Electrons at fillings 1/7, 3/10 and 3/7 of the n = 1 Landau level, with Yukawa repulsion

Spin-polarized electrons on the infinite plane are confined to the n = 1 Landau level, with ν particles per flux quantum. Lengths are in magnetic lengths ℓ, and energies in e²/ℓ. The pair potential is v(r) = exp(−0.6r)/r, with transform v̂(k) = 2π/√(k² + 0.36). The level's form factor is F = 1 − (1/2)x, with x = k². We bound ε, the least interaction energy per particle less the uniform mean field, in this projected model.

Bounds are rounded outwards: lower ones and their terms down, and upper ones (the trial states' energies) up. Gaps and percentages come from the printed numbers.

The guiding centres Rⱼ have a structure factor s = ⟨|Σⱼ exp(ik·Rⱼ)|²⟩/N ≥ 0, averaged over angles and without the mean density's peak. Write x = k² and [f] = ∫s f exp(−x/2) dx. A particle has on average aₘ = 2ν − 2(−1)ᵐ + [Lₘ] ≥ 0 partners of relative angular momentum m, with Laguerre's Lₘ(x). The statistics make aₘ = 0 for even m. With U = (1 − (1/2)x)² v̂/(4π), ε = ε₀ + [U]/2, where ε₀ = −½∫U exp(−x/2) dx = −0.294041, rounded down. Since s ≥ 0, any W ≤ U has [W] ≤ [U]. A certificate is a W whose moment the constraints bound from below. Interval arithmetic proves each inequality for all x > 0.

Those are the pair constraints. For three-fermion operators O, ⟨O†O + OO†⟩ ≥ 0 gives matrix conditions on the same unknowns. T2 is for a pair with odd m and a hole with angular momentum j about it, up to some m + j. Its diagonal is aₘ/4 + [ψ] ≥ 1, where ψ = 2(i!/(i + l)!) xˡ Lᵢ⁽ˡ⁾(x)² exp(−x/2), i = min(m, j) and l = |m − j|. T1 is for three particles, up to some total angular momentum, and starts with 3a₁ + a₃ ≥ 16 − 16/(3ν).

ν = 1/7.
W = 0.164L₀ + 0.046L₁ + 0.117L₂ + 0.023L₃ = 0.35 − 0.349x + 0.186x²/2 − 0.023x³/6 ≤ U

x | 0.5 | 1 | 1.5 | 2 | 4 | 7.3 | 10 | 15
U | 0.3033 | 0.1072 | 0.0229 | 0 | 0.2395 | 1.269 | 2.485 | 5.390
W | 0.1983 | 0.0902 | 0.0228 | −0.0067 | 0.1967 | 1.267 | 2.327 | 3.103

So [W] = 0.424 − 0.7ν + 0.046a₁ + 0.023a₃, and ε ≥ −0.294041 + 0.162000 = −0.132041.

ν = 3/10. Use T2 for m = 1 and j = 2, with ψ = x(2 − x)² exp(−x/2). The optimum with pair constraints alone violates it, with a₁/4 + [ψ] = 0.909.
W = 0.094L₀ + 0.00675L₁ + 0.085L₂ + 0.007L₃ + 0.027ψ = 0.19275 − 0.19775x + 0.106x²/2 − 0.007x³/6 + 0.027ψ ≤ U

x | 0.5 | 1 | 2 | 4 | 6.5 | 11.3 | 15
U | 0.3033 | 0.1072 | 0 | 0.2395 | 0.9664 | 3.166 | 5.390
W | 0.1306 | 0.0632 | −0.0001 | 0.2335 | 0.9640 | 3.135 | 5.252

So [W] = 0.3575 − 0.3855ν + 0.007a₃ + 0.027(a₁/4 + [ψ] − 1), and ε ≥ −0.29405 + 0.12092 = −0.17313.

ν = 3/7. Use T2 for m = 1 and j = 2, with ψ = x(2 − x)² exp(−x/2). The optimum with pair constraints alone violates it, with a₁/4 + [ψ] = 0.694.
W = 0.1024L₀ + 0.0147L₁ + 0.0866L₂ + 0.0069L₃ + 0.0312ψ = 0.2106 − 0.2086x + 0.1073x²/2 − 0.0069x³/6 + 0.0312ψ ≤ U

x | 0.5 | 1 | 1.8 | 4 | 6.6 | 12.1
U | 0.3033 | 0.1072 | 0.0034 | 0.2395 | 1.003 | 3.612
W | 0.1469 | 0.0734 | 0.0032 | 0.2286 | 1.001 | 3.595

So [W] ≥ 0.19366 + 0.0046a₃ + 0.0312(a₁/4 + [ψ] − 1) + 0.0023(3a₁ + a₃ − 32/9), and ε ≥ −0.29405 + 0.09683 = −0.19722.

Upper bounds come from Hartree–Fock states. Uniform occupation gives νε₀, and each density wave adds its direct energy less its exchange. Laughlin's 1/p state has aₘ = 0 for m < p, so its energy is at most the largest that the constraints then allow. Each crystal starts as named and is iterated towards self-consistency, which changes its pattern where marked. One crystal that converged poorly is left out.

State | ν = 1/7 | ν = 3/10 | ν = 3/7
uniform occupation | −0.04200 | −0.0882 | −0.1260
stripes | −0.08794 (period 5.5) | −0.1404 (period 4.9) | −0.1717 (period 4.9)
triangular Wigner crystal | −0.10345 | −0.1486 | −0.1678
triangular crystal of 2-particle bubbles | −0.09540 (relaxed to a honeycomb) | −0.1392 | −0.1747
Laughlin fluid | −0.07984 (1/7) | −0.0846 (1/3 with quasiholes) | –
triangular crystal of 3-particle bubbles | – | – | −0.1643
domains of Laughlin's 1/3 and 2/3 | – | – | −0.1086

Optimized lower bounds follow, first from the pair constraints up to a given m, and last with one group of them left out.

Constraints | ν = 1/7 | ν = 3/10 | ν = 3/7 | Time
s ≥ 0 alone | −0.29405 | −0.2941 | −0.2941 | –
m ≤ 1 | −0.29405 | −0.2941 | −0.2941 | 0.05 s
m ≤ 3 | −0.13178 | −0.1758 | −0.2018 | 0.09 s
m ≤ 5 | −0.11380 | −0.1747 | −0.2018 | 0.1 s
m ≤ 7 | −0.10901 | −0.1739 | −0.2017 | 0.07 s
m ≤ 11 | −0.10747 | −0.1736 | −0.2013 | 0.1 s
m ≤ 15 | −0.10746 | −0.1733 | −0.2012 | 0.2 s
m ≤ 19 | −0.10741 | −0.1733 | −0.2011 | 0.2 s
pairs and T1 to 15 | −0.10741 | −0.1733 | −0.1962 | 0.3 s
pairs and T2 to 4 | −0.10741 | −0.1723 | −0.1967 | 0.2 s
pairs and T2 to 10 | −0.10741 | −0.1669 | −0.1914 | 0.4 s
pairs and T1 to 15 and T2 to 16 | −0.10730 | −0.1645 | −0.1890 | 1.4 s
m ≤ 19 without the statistics' zeros | −0.10744 | −0.1739 | −0.2016 | –
m ≤ 19 without aₘ ≥ 0 | −0.16001 | −0.1846 | −0.2047 | –

With gaps relative to the best trial state's gain over uniform occupation:
At ν = 1/7, −0.10730 ≤ ε ≤ −0.10345 (6.3%); T1 and T2 close 2.8% of the gap that pairs leave.
At ν = 3/10, −0.1645 ≤ ε ≤ −0.1486 (26%); T1 and T2 close 36% of the gap that pairs leave.
At ν = 3/7, −0.1890 ≤ ε ≤ −0.1747 (29%); T1 and T2 close 46% of the gap that pairs leave.

The first amplitudes at the relaxations' optima are uncertified, and 0 means under 0.0005.

m | 1 | 3 | 5 | 7
pseudopotential Vₘ | 0.127 | 0.0756 | 0.0285 | 0.0142
ν = 1/7: aₘ with pair constraints | 0 | 0 | 0 | 0
with T1 and T2 | 0 | 0 | 0 | 0
in the best trial state | 0 | 0.01 | 0.10 | 0.39
ν = 3/10: aₘ with pair constraints | 0 | 0 | 3.73 | 2.56
with T1 and T2 | 0.34 | 0 | 2.73 | 1.47
in the best trial state | 0.17 | 1.04 | 1.92 | 1.68
ν = 3/7: aₘ with pair constraints | 0.88 | 0 | 5.19 | 1.67
with T1 and T2 | 1.16 | 0.44 | 3.04 | 1.88
in the best trial state | 1.21 | 1.09 | 1.88 | 2.22